Weighted clusters for a compass–Heisenberg-type model on a partly bond-decorated star lattice, K = (1, 1), J = −0.1

Spins 1/2 with Pauli matrices σ = (X, Y, Z) sit on the infinite star lattice with an extra site on each bond of one kind. Its 2D cell has nine sites (A1 to A6, B1 to B3), and B2(1,0) is B2 shifted by (1,0) cells. Each cell's twelve bonds form two symmetry classes:
class 1, K₁ = 1: x-bonds A1–A2, A1–A3, A2–A3; y-bonds A4–A5, A4–A6, A5–A6 (original bonds, making triangles)
class 2, K₂ = 1: x-bonds A4–B1, A5–B2(1,0), A6–B3; y-bonds A1–B3(0,−1), A2–B1, A3–B2 (making three-site paths)
H = Σ K σᵞᵢσᵞⱼ + J Σ σᵢ·σⱼ counts each bond once, with J = −0.1. Here γ is the bond's own axis. Bound the ground-state energy per site, e.

Bounds are rounded outwards (lower ones down, upper ones up). Unless stated otherwise, gaps and percentages come from the printed numbers.

Let k₁, k₂ be the means of ⟨σᵞσᵞ⟩ over each class and c₁, c₂ those of ⟨σ·σ⟩ over each class. Then e = (2/3)k₁ + (2/3)k₂ − (1/15)c₁ − (1/15)c₂. A symmetry that permutes the bonds' axes permutes X, Y and Z with them, by a rotation that includes time reversal if the permutation is odd. One bond is diagonal in Bell states, with levels −0.7, −1.1, 0.9, 0.9. Term by term, e ≥ −(4/3) × 1.1 > −1.4667.

Any state bounds e from above. These repeat a unit along the given cell vectors, perhaps with commuting or disjoint gates on top, so that interval arithmetic can evaluate them on the infinite lattice.
optimized unit | repeated by | e ≤
27 unentangled spins | (1,1) (1,−2) | −0.5142
27 spins with 36 commuting gates exp(−iθSᶻSᶻ), one a bond, in local axes | (1,1) (1,−2) | −0.6589
one 15-site and one 12-site cluster | (1,1) (1,−2) | −0.6691
one 15-site and one 12-site cluster joined by four 4-site and one 2-site gate | (1,1) (1,−2) | −0.6814

For Anderson's cluster bound, spread one cell's total couplings, 6 for k₁, 6 for k₂, −0.6 for c₁ and −0.6 for c₂, over the matching terms in a cluster, to make an operator W. Averaged over its symmetry copies, ⟨W⟩ = 9e in the ground state, so e ≥ λ/9 for its lowest eigenvalue λ. The weights can be tuned, and other terms added with weights that cancel over equivalent places, since neither changes that average. These are five of 26 clusters tried with tuned weights, each the best trade-off of bound and simplicity in its size range, except II, picked as a weaker contrast:
I, A1 with its three neighbours and one further site: A1, B3(0,−1), A6(0,−1), A2, A3
II, a class-1 triangle with its three neighbours: A1, A2, A3, B1, B2, B3(0,−1)
III, A1 with its three neighbours and four further sites: A1, B3(0,−1), A2, A3, B1, B2, A4, A5(−1,0)
IV, A1 with its three neighbours and seven further sites: A1, B3(0,−1), A6(0,−1), A2, A3, B1, B2, A4(0,−1), A5(0,−1), A4, A5(−1,0)
V, A1 with its three neighbours and nine further sites: A1, B3(0,−1), A6(0,−1), A2, A3, B1, B2, A4, A5(−1,0), A5, A4(−1,0), A6, A6(−1,0)

The table has certified lower bounds on e, with the number of free weights in brackets. The gap is from a row's best bound to the best trial state's energy, relative to that energy's magnitude, 0.6814.
cluster | sites | bonds by class | equal weights | tuned weights | added pair terms | added four-site terms | gap | seconds
I | 5 | 3+2 | −0.7710 | −0.7367 (4) | −0.7347 (9) | none free | 7.8% | 0.1
II | 6 | 3+3 | −0.8393 | none free | none free | none free | 23% | 0.1
III | 8 | 3+5 | −0.7644 | −0.7212 (6) | −0.7155 (28) | not run | 5.0% | 0.6
IV | 11 | 6+6 | −0.7427 | −0.7104 (12) | −0.7063 (60) | not run | 3.7% | 13
V | 13 | 9+6 | −0.7441 | −0.7079 (14) | not run | not run | 3.9% | 19
On IV, tuned weights close 53% of the gap from −0.7427 and added pair terms 6.7%. The 5 sites of I beat the 6 of II by 0.1046.

Number the sites of IV from 1 to 11. Each row's terms share its weight evenly.
for | terms | equal weight | mean in a ground state of that W | tuned weight
k₁ | 1–4, 1–5 | 2 | −0.262 | 3.42
k₁ | 3–8, 3–9 | 2 | −0.094 | 0.81
k₁ | 4–5 | 1 | −0.368 | 1.55
k₁ | 8–9 | 1 | −0.804 | 0.22
k₂ | 1–2 | 1 | −0.606 | 1.64
k₂ | 2–3 | 1 | −0.733 | 1.31
k₂ | 4–6, 5–7 | 2 | −0.547 | 1.96
k₂ | 6–10, 7–11 | 2 | −0.811 | 1.09
c₁ | 1–4, 1–5 | −0.2 | 0.747 | −0.36
c₁ | 3–8, 3–9 | −0.2 | 0.686 | −0.15
c₁ | 4–5 | −0.1 | 0.780 | −0.11
c₁ | 8–9 | −0.1 | 1.000 | 0.02
c₂ | 1–2 | −0.1 | 0.243 | −0.2
c₂ | 2–3 | −0.1 | 0.607 | −0.14
c₂ | 4–6, 5–7 | −0.2 | 0.118 | −0.22
c₂ | 6–10, 7–11 | −0.2 | 0.852 | −0.04
Equal weights let k₁ be −0.804 on 8–9 but −0.094 on the equivalent 3–8. Tuning gives these two terms the weights 0.22 and 0.41, and both means become −0.298 in a mixture of the tuned W's lowest states. With these rounded weights, interval Cholesky factorization proves W ≥ −6.3946, so e ≥ −0.7106. The table's −0.7104 comes from a separate certificate, with the weights tuned to seven decimals.

That optimum still tells apart operators that the lattice makes equivalent. Added terms equalize the sets (a), (b) and (c) in turn, each the best of up to four tried, using seven of the 48 further free weights.
set | added terms | mean just before its turn | weight
(a) | Y₃Y₁₀, Y₃Y₁₁ | 0.190 | −0.049
(a) | Y₁₀Y₁₁ | 0.370 | 0.049
(b) | Z₁Z₄, Z₁Z₅ | 0.376 | −0.068
(b) | Z₃Z₈, Z₃Z₉ | 0.392 | −0.19
(b) | Z₄Z₅ | 0.378 | 0.073
(b) | Z₈Z₉ | 0.440 | 0.185
(c) | X₁X₈, X₁X₉ | −0.231 | 0.099
(c) | Y₁Y₁₀, Y₁Y₁₁ | −0.291 | −0.007
(c) | Y₃Y₄, Y₃Y₅ | −0.271 | −0.007
(c) | Y₄Y₁₁, Y₅Y₁₀ | −0.301 | −0.085
The 16 earlier weights are now 3.325, 0.741, 1.587, 0.347, 1.59, 1.242, 2.046, 1.122, −0.346, −0.017, −0.164, −0.073, −0.164, −0.089, −0.252, −0.095. With this rounding, W ≥ −6.3789, so e ≥ −0.7088, a gain of 0.0018. With unrounded weights, the three steps bring 43%, 34% and 23% of the gain. The table's −0.7063 comes from a separate certificate, with all 60 free weights tuned to seven decimals.

The best lower bound is the table's entry for IV with added pair terms, whose certificate isn't printed. So −0.7063 ≤ e ≤ −0.6814, which is 0.1672 to 0.1921 below the unentangled state's −0.5142. Diagonalizing 9 sites with periods (1,0) (0,1) gives an uncertified −0.6779, which the upper bound rules out for the infinite lattice.
uncertified mean | optimum of cluster IV | best trial state | difference × coefficient in e
k₁ | −0.2952 | −0.2825 | 0.0085
k₂ | −0.6622 | −0.6480 | 0.0095
c₁ | 0.6003 | 0.6293 | −0.0019
c₂ | 0.4192 | 0.2874 | 0.0088
The last column adds up to 0.0249, which is cluster IV's gap.

Retuning cluster IV, without added terms, at other values of J gives these bounds, beside its uncertified means:
J | e ≥ | k₁ | k₂ | c₁ | c₂
−0.7 | −1.2253 | −0.27 | −0.48 | 0.83 | 0.73
−0.5 | −1.0297 | −0.29 | −0.57 | 0.76 | 0.61
−0.3 | −0.8588 | −0.30 | −0.63 | 0.70 | 0.50
0.1 | −0.8198 | −0.30 | −0.67 | −0.80 | −1.83
0.3 | −1.1749 | −0.30 | −0.66 | −0.84 | −1.84
0.7 | −1.8952 | −0.30 | −0.65 | −0.86 | −1.86
Used as a trial state at another J, the original ground state has energy e + ((2/3)c₁ + (2/3)c₂)(J + 0.1), which can't be below that row's bound. Since e ≤ −0.6814, J = 0.1 gives (2/3)c₁ + (2/3)c₂ ≥ (−0.8198 + 0.6814)/0.2 ≥ −0.692 and J = −0.5 gives (2/3)c₁ + (2/3)c₂ ≤ (−1.0297 + 0.6814)/(−0.4) ≤ 0.871.